Bose–Hubbard model on the chain at fixed chemical potential: moment bootstrap

Each site of the infinite chain holds any number of bosons, n = b†b. A site has 2 neighbours.
H = −Σ_⟨ij⟩ (b_i†b_j + h.c.) + Σ n_i(n_i − 1) + ½ Σ n_i.
Bound e, the lowest energy per site over all particle numbers.

Bounds and proved ranges are rounded outwards (lower ends down, upper ends up). Gaps come from the rounded bounds.

For a first lower bound, dropping (b_i − b_j)†(b_i − b_j) ≥ 0 from every bond leaves n(n − 1) − (3/2)n on each site. For n = 0, 1, 2, … this convex function starts 0, −3/2, −1, 3/2, so e ≥ −3/2.

Trial states give the upper bounds −0.7550 from a mean-field product with ⟨n⟩ = 0.96 and |⟨b⟩| = 0.94; −0.8054 from a product of clusters of 4 sites; −0.8303, −0.8422, −0.8437 and −0.8438 from matrix-product states of bond dimension 2, 4, 8 and 12.

The bootstrap works with the moments of a large periodic lattice's ground state, which stays a ground state when averaged over the space group, complex conjugation and the global phase. Let 1 be a neighbour of site 0, and average over the choices. Then
e = ½⟨n⟩ + ⟨b†²b²⟩ − 2⟨b₀†b₁⟩.
Minimizing this under constraints that the ground state obeys gives a lower bound. For any operators O, the matrix ⟨O†O′⟩ is positive (positivity), and ⟨[H, O]⟩ = 0 (stationarity). As no O can lower the energy, the matrix G(O, O′) = ½⟨O†[H, O′] + O′†[H, O]⟩ is positive too (stability). For example,
G(b, b) = −½⟨n⟩ − 2⟨b†²b²⟩ + 2⟨b₀†b₁⟩
G(b†, b†) = 1/2 + (9/2)⟨n⟩ + 2⟨b†²b²⟩ − 2⟨b₀†b₁⟩
G(n, n) = 2⟨b₀†b₁⟩
G(b², b²) = −3⟨b†²b²⟩ − 4⟨b†³b³⟩ + 4⟨b₀†²b₀b₁⟩
G(b†b², b†b²) = −(5/2)⟨b†²b²⟩ − (13/2)⟨b†³b³⟩ − 2⟨b†⁴b⁴⟩ + 4⟨b₀†²b₀b₁⟩ + 2⟨b₀†³b₀²b₁⟩
G(b†², b†²) = 6 + 36⟨n⟩ + 27⟨b†²b²⟩ + 4⟨b†³b³⟩ − 8⟨b₀†b₁⟩ − 4⟨b₀†²b₀b₁⟩
G(b, b†b²) = −(5/2)⟨b†²b²⟩ − 2⟨b†³b³⟩ + 2⟨b₀†²b₀b₁⟩

The first rung is positivity for the operators 1, b₀², b₀³, and b, b† and n on site 0 and its 2 neighbours. Later rungs add stationarity and stability, which grow with the moments in use, and these groups of operators with their adjoints (not counting any that the first rung has):
hops (16 operators): b_i†b_j, n_j on bonds with an end within two steps
far (24 operators): b within seven steps
two-step (6 operators): b_i†b_k for two-step paths that contain site 0
cubics (70 operators): b_i, n_i b_i, n_i b_j, b_i†b_j² on the hops' bonds
pairs (25 operators): b_i², b_i b_j there
quartics (37 operators): b_i†²b_i², b_i†²b_i b_j, n_i n_j there
integers: ⟨O†(n₀ − m)(n₀ − m − 1)O′⟩ is positive, for m = 0…3 and O of degree 2 or less
Each dual certificate is checked in interval arithmetic. Its residual is controlled by a priori bounds ⟨b†ᵏbᵏ⟩ ≤ 1.8, 1.8, 2.5, 3.9, … for k = 1, 2, …, which follow from G(bᵏ, bᵏ) ≥ 0.

Each row keeps the earlier constraints. Where there was a choice, the first column shows the gap that each candidate would leave, and the best was taken. Gaps to −0.8438 are relative to the size of the best trial state's hopping energy, which is 1.87.
gap if added | added | moments | largest matrix | e ≥ | gap | seconds (other candidates excluded)
– | first rung | 7 | 4 | −1.5626 | 38% | 0.02
– | stationarity and stability | 10 | 4 | −1.5626 | 38% | 0.02
hops 5.4%, far 38%, two-step 24%, cubics 7.8%, pairs 38%, quartics 34%, integers 35% | hops | 65 | 20 | −0.9453 | 5.4% | 0.06
far 5.4%, two-step 4.6%, cubics 2.5%, pairs 4.3%, quartics 2.3%, integers 5.4% | quartics | 200 | 57 | −0.8860 | 2.3% | 0.2
far 2.3%, two-step 1.8%, cubics 1.5%, pairs 2.2%, integers 2.1% | cubics | 656 | 57 | −0.8725 | 1.5% | 1
far 1.5%, two-step 1.4%, pairs 1.5%, integers 1.5% | two-step | 708 | 63 | −0.8702 | 1.4% | 1
far 1.3%, pairs 1.4%, integers 1.4% | far | 813 | 63 | −0.8681 | 1.3% | 2
pairs 1.3%, integers 1.3% | integers | 883 | 63 | −0.8677 | 1.3% | 2
– | pairs | 956 | 63 | −0.8674 | 1.3% | 3
The last rung has 93 stationarity equations. Its gap is 4.0% without stability, 1.9% without hops, 1.7% without quartics, 1.7% without cubics, 1.4% without two-step, 1.4% without far and still 1.3% without any one of stationarity, integers or pairs.

Some optimal moments of the first and last rungs follow. They are uncertified, and quantities at an optimum use their unrounded values. Extremizing a moment on the last rung, with the energy held below the best trial state's, proves a range for it. A dash marks a first-rung moment that isn't in e.
moment | first rung | last rung | proved range
⟨n⟩ | 1.25 | 1.01 | 0.91 to 1.11
⟨b†²b²⟩ | 0.31 | 0.52 | 0.39 to 0.65
⟨b₀†b₁⟩ | 1.25 | 0.95 | 0.85 to 1.03
⟨n₀n₁⟩ | – | 0.87 | 0.69 to 1.06
⟨b†³b³⟩ | – | 0.12 | 0.06 to 0.19
At the last optimum, G(b, b†b²)² ≤ G(b, b) G(b†b², b†b²) reads 0.252² ≤ 0.350 × 0.859. The bounds leave open whether the density is exactly 1. Maximizing e under the same constraints, with no trial state, gives e ≤ −0.2399. In all, −0.8674 ≤ e ≤ −0.8438. Fitted to the last rung's moments, the operator A ≈ b₀ + 0.43n₀b₀ − 0.62 Σ_j b_j + 0.033n₀ Σ_j b_j − 0.085 Σ_j n_j b_j has ⟨A†A⟩ = 0.0017 before rounding, against 1.0 for its first term alone, so its square is a nearly tight constraint.

With stationarity, stability, hops, quartics and cubics added, at other chemical potentials:
coefficient of Σ n | e ≥ | trial state's e | ⟨n⟩
3/2 | −0.137 | −0.122 | 0.32 to 0.54
1 | −0.434 | −0.410 | 0.61 to 0.85
0 | −1.447 | −1.413 | 1.15 to 1.40
−1/2 | −2.154 | −2.116 | 1.42 to 1.66